A one-dimensional cluster A₂B₂ with contact forces

The real line holds two bosons A of mass 1 and two bosons B of mass 5. H = Σpᵢ²/2mᵢ + Σgᵢⱼδ(xᵢ − xⱼ) over six pairs (ħ = 1), where g(AA) = 1, g(AB) = −3 and g(BB) = 1. Is A₂B₂ stable, and where is the bottom E of its spectrum?

Decimal bounds, including those on the margin of stability, are rounded outwards (lower ones down, upper ones up). Percentages come from the printed bounds.

A pair of reduced mass μ has the cusp exp(−κ|x|), with κ = −μg: κ(AA) = −1 × 1/2 = −1/2, κ(AB) = 3 × 5/6 = 5/2 and κ(BB) = −1 × 5/2 = −5/2. So AB is bound at −½ × 5/2 × 3 = −15/4.

Hall–Post: the internal kinetic energy is the sum of the pairs' relative ones with weights (mᵢ + mⱼ)/12, and each weight divides that pair's energy. Dropping the AA and BB repulsion leaves E ≥ −4 × (15/4)/(1/2) = −30.

Barta: E is at least the least Hψ/ψ of any positive ψ. The product ψ of the six cusps cancels every δ, and decays in each gap at the rate a = Σκ of the pairs spanning it. With vᵢ = −∂ᵢ ln ψ/mᵢ, the four orderings up to reflection have
ordering | a | v | Hψ/ψ = −Σ½mv² | probability
AABB | 9/2, 10, 5/2 | −9/2, −11/2, 3/2, 1/2 | −81/8 − 121/8 − 45/8 − 5/8 = −63/2 | 9/107
ABAB | 9/2, 2, 5/2 | −9/2, 1/2, −1/2, 1/2 | −81/8 − 5/8 − 1/8 − 5/8 = −23/2 | 45/107
ABBA | 9/2, 2, 9/2 | −9/2, 1/2, −1/2, 9/2 | −81/8 − 5/8 − 5/8 − 81/8 = −43/2 | 25/214
BAAB | 5/2, 2, 5/2 | −1/2, 1/2, −1/2, 1/2 | −5/8 − 1/8 − 1/8 − 5/8 = −3/2 | 81/214
The least value, in AABB, proves E ≥ −63/2 = −31.5000. The probabilities go as 1/Πa, halved for ABBA and BAAB with no separate mirror image, and averaging gives E ≤ −2261/214 ≤ −10.5654.

The v need not be a gradient. Squaring ∂ᵢ + mᵢvᵢ proves E ≥ −max Σ½mv² whenever the separation speeds of two neighbours, before and after their exchange, add up to at least −2g: −2 for AA, 6 for AB and −2 for BB. The optimum rounds to this, with v reversed and negated in mirror images.
ordering | v | Σ½mv²
AABB | −3.08, −4.08, 1.21, 0.21 | 16.8369
ABAB | −4.37, −0.69, 0.02, 1.57 | 16.90115
ABBA | −3.95, 0.5, −0.5, 3.95 | 16.8525
BAAB | −1.82, 0.5, −0.5, 1.82 | 16.812
In AABB, for instance, AA has 2 × (−1) = −2, AB has 5.29 + 0.71 = 6 with ABAB and BB has 2 × (−1) = −2. Hence E ≥ −16.90115.

For an upper bound, let the rate in a gap depend freely on the two groups that it separates: a = 4.1 for A–AB₂, 5.3 for B–A₂B, 8.8 for A₂–B₂ and 4.9 for AB–AB.
ordering | probability | v | Σ½mv² | contacts Σga
AABB | 0.2150 | −4.1, −4.7, 0.7, 1.06 | 23.48 | 4.1 − 26.4 + 5.3 = −17
ABAB | 0.3861 | −4.1, −0.16, −0.4, 1.06 | 11.36 | −12.3 − 14.7 − 15.9 = −42.9
ABBA | 0.2496 | −4.1, −0.16, 0.16, 4.1 | 16.94 | −12.3 + 4.9 − 12.3 = −19.7
BAAB | 0.1493 | −1.06, 0.4, −0.4, 1.06 | 5.778 | −15.9 + 4.9 − 15.9 = −26.9
The unrounded entries give E ≤ −14.6283, and sums of 3, 8 and 24 such functions, with identical particles told apart and then symmetrized, give −15.0112, −15.1928 and −15.2377 (1.5 s).

Against E ≤ −15.2377, relative gaps are 97% for Hall–Post, 107% for Barta and 11% for the unrounded v, whose bound is −16.8590 (10 ms). Dropping the AA repulsion lowers that to −18.665. Dropping the BB repulsion lowers that to −18.537. Uncertified, the optimum's multipliers (and the trial state) give probability 0.301 (0.386) to ABAB, 0.298 (0.249) to ABBA and 0.329 (0.248) to AABB, the trial state's three likeliest orderings, while ⟨δ⟩ is 1.63 (1.64) for AA, 3.01 (2.85) for AB and 0.79 (2.03) for BB.

The same bound on the fragments gives thresholds of at least −9.0325 for A + AB₂, −15/2 for AB + AB, at least −6.4826 for B + A₂B and 0 for A₂ + B₂. So A₂B₂ is stable, by at least 6.2052, or about 41% of |E|.